Energy bounds for the spin-1 Heisenberg chain with bonds from the substitution A → AB, B → BAAA

An infinite chain has spins Sₙ of length 1 (ħ = 1). A bond of type A adds −0.5 Sₙ·Sₙ₊₁ to H, and one of type B adds Sₙ·Sₙ₊₁. The letters are those of the infinite word that A → AB, B → BAAA generates. Bound the ground-state energy per site, e.

Bounds are rounded outwards (lower ones down, upper ones up). Gaps come from the printed bounds.

The word begins ABBAAABAAAABABABBAAAABAB. The letter counts transform by [[1, 3], [1, 1]], with leading eigenvalue 1 + √3, so A and B have frequencies (3 − √3)/2 and (−1 + √3)/2. Counting longer words in the substituted ones gives theirs likewise. Share each term equally among the windows of three spins that hold it. H is the sum of the windows' operators, so e is at least the mean of their lowest levels.

bonds | frequency | operator | lowest level
AA | (−1 + √3)/2 | −0.25 S₁·S₂ − 0.25 S₂·S₃ | −0.5
AB | 2 − √3 | −0.25 S₁·S₂ + 0.5 S₂·S₃ | −1.1147
BA | 2 − √3 | 0.5 S₁·S₂ − 0.25 S₂·S₃ | −1.1147
BB | (−5 + 3√3)/2 | 0.5 S₁·S₂ + 0.5 S₂·S₃ | −1.5

So e ≥ −0.9275.

On four spins equal shares give −0.9162. Shares may depend on the word, if they still add up along the chain. These optimized and rounded ones do better:

bonds | frequency | operator | lowest level
AAA | (−3 + 2√3)/2 | −0.5 S₂·S₃ | −0.5
AAB | (2 − √3)/2 | −0.25 S₂·S₃ | −0.25
ABA | (9 − 5√3)/2 | −0.25 S₁·S₂ + S₂·S₃ − 0.25 S₃·S₄ | −2.22938
ABB | (−5 + 3√3)/2 | −0.25 S₁·S₂ + 0.5 S₂·S₃ + 0.5 S₃·S₄ | −1.70723
BAA | (2 − √3)/2 | −0.25 S₂·S₃ | −0.25
BAB | (2 − √3)/2 | 0 | 0
BBA | (−5 + 3√3)/2 | 0.5 S₁·S₂ + 0.5 S₂·S₃ − 0.25 S₃·S₄ | −1.70723

So e ≥ −0.8967.

On five spins equal shares give −0.8989. These optimized and rounded ones do better:

bonds | frequency | operator | lowest level
AAAA | (−5 + 3√3)/2 | −0.4 S₂·S₃ − 0.1 S₃·S₄ | −0.5
AAAB | (2 − √3)/2 | 0 | 0
AABA | (9 − 5√3)/4 | −0.4 S₁·S₂ − 0.5 S₂·S₃ + 0.8 S₃·S₄ − 0.2 S₄·S₅ | −2.3940
AABB | (−5 + 3√3)/4 | −0.4 S₁·S₂ − 0.4 S₂·S₃ + 0.4 S₃·S₄ + 0.3 S₄·S₅ | −1.7904
ABAA | (7 − 4√3)/2 | 0.2 S₂·S₃ − 0.3 S₃·S₄ − 0.1 S₄·S₅ | −0.7132
ABAB | (2 − √3)/2 | 0 | 0
ABBA | (−5 + 3√3)/2 | −0.1 S₁·S₂ + 0.4 S₂·S₃ + 0.5 S₃·S₄ − 0.3 S₄·S₅ | −1.6824
BAAA | (2 − √3)/2 | 0 | 0
BABA | (9 − 5√3)/4 | 0.2 S₁·S₂ − 0.3 S₂·S₃ + 0.8 S₃·S₄ − 0.2 S₄·S₅ | −2.1690
BABB | (−5 + 3√3)/4 | 0.2 S₁·S₂ − 0.2 S₂·S₃ + 0.4 S₃·S₄ + 0.3 S₄·S₅ | −1.5529
BBAA | (−5 + 3√3)/2 | 0.2 S₁·S₂ + 0.2 S₂·S₃ − 0.2 S₃·S₄ − 0.1 S₄·S₅ | −0.8730

So e ≥ −0.8768.

From above, cut the chain into blocks in symmetrized ground states, so that cut bonds average to zero. For example, open blocks have ground energies −0.500 for A, −2.000 for B, −1.500 for AAA, −2.712 for AAB, −2.646 for ABA, −3.414 for ABB and −4.140 for BAB. Optimized cuts give e ≤ −0.633 for blocks of up to 2 spins, −0.767 for 4, −0.809 for 6, −0.819 for 8 and −0.832 for 10. With up to six, the main blocks are BBAAA (37% of the spins), BABAB (22%) and BAAA (18%). After 7 substitutions A and B become blocks of 896 and 1552 spins that tile the chain with the frequencies of A and B. On them, matrix-product states of bond dimension 16 have energies of at most −773.30 and −1340.98, so the mean energy over the mean length gives e ≤ −0.8635.

In the optimized lower bounds below, each window may pass to the next any operator on their common spins, which can beat the shares printed above. A gap is the distance to −0.8635, as a fraction of |e| ≈ 0.8635.

spins | words | equal shares | gap | optimized | gap | time
3 | 4 | −0.9275 | 7.4% | −0.9275 | 7.4% | 0.1 s
4 | 7 | −0.9162 | 6.1% | −0.889 | 3.0% | 0.4 s
5 | 11 | −0.8989 | 4.1% | −0.875 | 1.3% | 2 s
6 | 15 | −0.894 | 3.5% | −0.8716 | 0.94% | 13 s

Hence −0.8716 ≤ e ≤ −0.8635. The lower bound comes from the optimized windows of six spins in this table, by a separate certificate that is not printed.